Building a superpotential for a Coulomb potential with an exponential well in four dimensions, one function at a time

In the continuum in four dimensions, H = −½∇² + V(r) in atomic units, with V(r) = −1/r − 2e^(−0.25r). Bound the lowest level E with ℓ = 0 and with ℓ = 2 by factorizing H. Errors are relative to the binding energy.

Bounds are rounded outwards (lower ones down, upper ones up). Errors come from the printed numbers, unless stated otherwise.

For ℓ = 0 and any φ(r), let A = d/dr − 3/(2r) + φ. On reduced radial functions H = ½A†A + L, where L = V + ½(φ′ + 3φ/r − φ²), so E ≥ inf L (Barta), as A†A ≥ 0. If the solution of Au = 0 has a finite norm and energy, it gives the upper bound ⟨L⟩. Maximizing inf L is a convex problem. Of 27 candidate terms, each step adds the one that does best and can be rounded and proved in interval arithmetic, with near ties going to the shorter formula. A few of the others, picked by rank, are compared with it, using unrounded and uncertified optima. The tables give each step's bounds, L at a few radii, and the time to round and prove the lower bound. Errors are measured from the middle of the node count's interval.

1. Alone, a constant leaves an error of 8.2%. Using 1/(5 + r) instead would make it 1.8 times as large, and using e^(−0.2r) instead would make it 2.0 times as large. With φ = 1.1, L = 0.65/r − 0.605 − 2e^(−0.25r) ≥ −1.56, tightest at r ≈ 1.3. Here u = r^(3/2) exp(−1.1r).
2. Adding r/(25 + r²) removes 96% of the error. That gain would be 99% as large with r e^(−0.2r), 89% with r/√(4 + r²) and under 1% with 1/r. With φ = 0.73 + 6.66r/(25 + r²), L = 0.095/r − 0.26645 − 2e^(−0.25r) + 13.32/(25 + r²) − 4.8618r/(25 + r²) − 28.8378r²/(25 + r²)² ≥ −1.4466, tightest at r ≈ 0.94 and 2.4. Here u = r^(3/2) (25 + r²)^(−3.33) exp(−0.73r).
3. Adding r/(1 + r²) removes 50% of the error. That gain would be 87% as large with 1/(2 + r), 71% with r/√(1 + r²) and under 1% with 1/r. With φ = 0.67 + 7r/(25 + r²) + 0.08r/(1 + r²), L = 0.005/r − 0.22445 − 2e^(−0.25r) + 0.16/(1 + r²) − 0.0536r/(1 + r²) + 14/(25 + r²) − 4.69r/(25 + r²) − 0.0832r²/(1 + r²)² − 0.56r²/((1 + r²)(25 + r²)) − 31.5r²/(25 + r²)² ≥ −1.4441, tightest at r ≈ 0.97 and 2.3.
4. Adding r e^(−0.04r²) removes 63% of the error. That gain would be 96% as large with 1/(5 + r). With φ = 0.669 + 12r/(25 + r²) + 0.084r/(1 + r²) − 0.1995r e^(−0.04r²), φ′ = −12(5 + r)(r − 5)/(25 + r²)² − 0.084(1 + r)(r − 1)/(1 + r²)² + 0.00798(2r² − 25)e^(−0.04r²) and L ≥ −1.44255, tightest at r ≈ 1.1 and 2.6.

A validated node count gives −1.44164815 < E < −1.44164813.
step | lower | error | upper | error | L(0.3) | L(0.94) | L(1.6) | L(2.5) | L(4) | time
1 | −1.56 | 8.2% | −1.428 | 0.95% | −0.29 | −1.49 | −1.54 | −1.42 | −1.18 | 4 ms
2 | −1.4466 | 0.34% | −1.44154 | 0.0075% | −1.337 | −1.4465 | −1.4439 | −1.4462 | −1.4024 | 20 ms
3 | −1.4441 | 0.17% | −1.44152 | 0.0089% | −1.4420 | −1.4439 | −1.4430 | −1.4435 | −1.3955 | 40 ms
4 | −1.44255 | 0.063% | −1.44164754 | 0.000042% | −1.43913 | −1.44237 | −1.44150 | −1.44250 | −1.43652 | 70 ms

Refitting without one term multiplies the final unrounded error by ∞ (a constant), 5.7 (r/(25 + r²)), 4.4 (r/(1 + r²)) and 2.7 (r e^(−0.04r²)). At step 4 the dual optimum (uncertified), the lowest-energy distribution that these terms can't rule out, puts probabilities 0.006, 0.581, 0.410 and 0.003 at r ≈ 0.149, 1.07, 2.58 and 6.62. Its ⟨r⟩ ≈ 1.70 and ⟨V⟩ ≈ −2.07 compare with the true 1.70 and −2.07.

For ℓ = 2, L = V + ½(φ′ + 7φ/r − φ²).

1. Alone, a constant leaves an error of 8.4%. Using 1/(10 + r) instead would make it 1.8 times as large, and using e^(−0.1r) instead would make it 2.0 times as large. With φ = 1, L = 2.5/r − 0.5 − 2e^(−0.25r) ≥ −0.62, tightest at r ≈ 3.4. Here u = r^(7/2) exp(−r).
2. Adding r e^(−0.01r²) removes 92% of the error. That gain would be 98% as large with r e^(−0.1r). With φ = 0.55 + 0.1369r e^(−0.01r²), L = 0.925/r − 0.15125 + 0.5476e^(−0.01r²) − 0.075295r e^(−0.01r²) − 0.001369r²e^(−0.01r²) − 0.009370805r²e^(−0.02r²) − 2e^(−0.25r) ≥ −0.5756, tightest at r ≈ 2.9 and 5.6. Here u = r^(7/2) exp(6.845e^(−0.01r²) − 0.55r).
3. Adding r/(1 + r²) removes 80% of the error. That gain would be 94% as large with r/√(4 + r²). With φ = 0.96 + 0.0682r e^(−0.01r²) − 0.7686r/(1 + r²), L = 2.36/r − 0.4608 + 0.2728e^(−0.01r²) − 0.065472r e^(−0.01r²) − 0.000682r²e^(−0.01r²) − 0.00232562r²e^(−0.02r²) − 2e^(−0.25r) − 3.0744/(1 + r²) + 0.737856r/(1 + r²) + 0.05241852r²e^(−0.01r²)/(1 + r²) + 0.47322702r²/(1 + r²)² ≥ −0.57259, tightest at r ≈ 2.2.

A validated node count gives −0.5718539 < E < −0.5718538.
step | lower | error | upper | error | L(1) | L(2.7) | L(3.8) | L(5.2) | L(8) | time
1 | −0.62 | 8.4% | −0.5652 | 1.2% | 0.442 | −0.592 | −0.616 | −0.564 | −0.458 | 6 ms
2 | −0.5756 | 0.66% | −0.57172 | 0.023% | −0.3268 | −0.5752 | −0.5735 | −0.5751 | −0.5481 | 20 ms
3 | −0.57259 | 0.13% | −0.571832 | 0.0038% | −0.4801 | −0.57253 | −0.57256 | −0.57229 | −0.5553 | 40 ms

At step 3 the dual optimum (uncertified), the lowest-energy distribution that these terms can't rule out, puts probabilities 0.267 and 0.733 at r ≈ 2.26 and 4.47. Its ⟨r⟩ ≈ 3.88 and ⟨V⟩ ≈ −1.07 compare with the true 3.93 and −1.06.

These factorizations alone put the excitation energy between 0.8690 and 0.8708.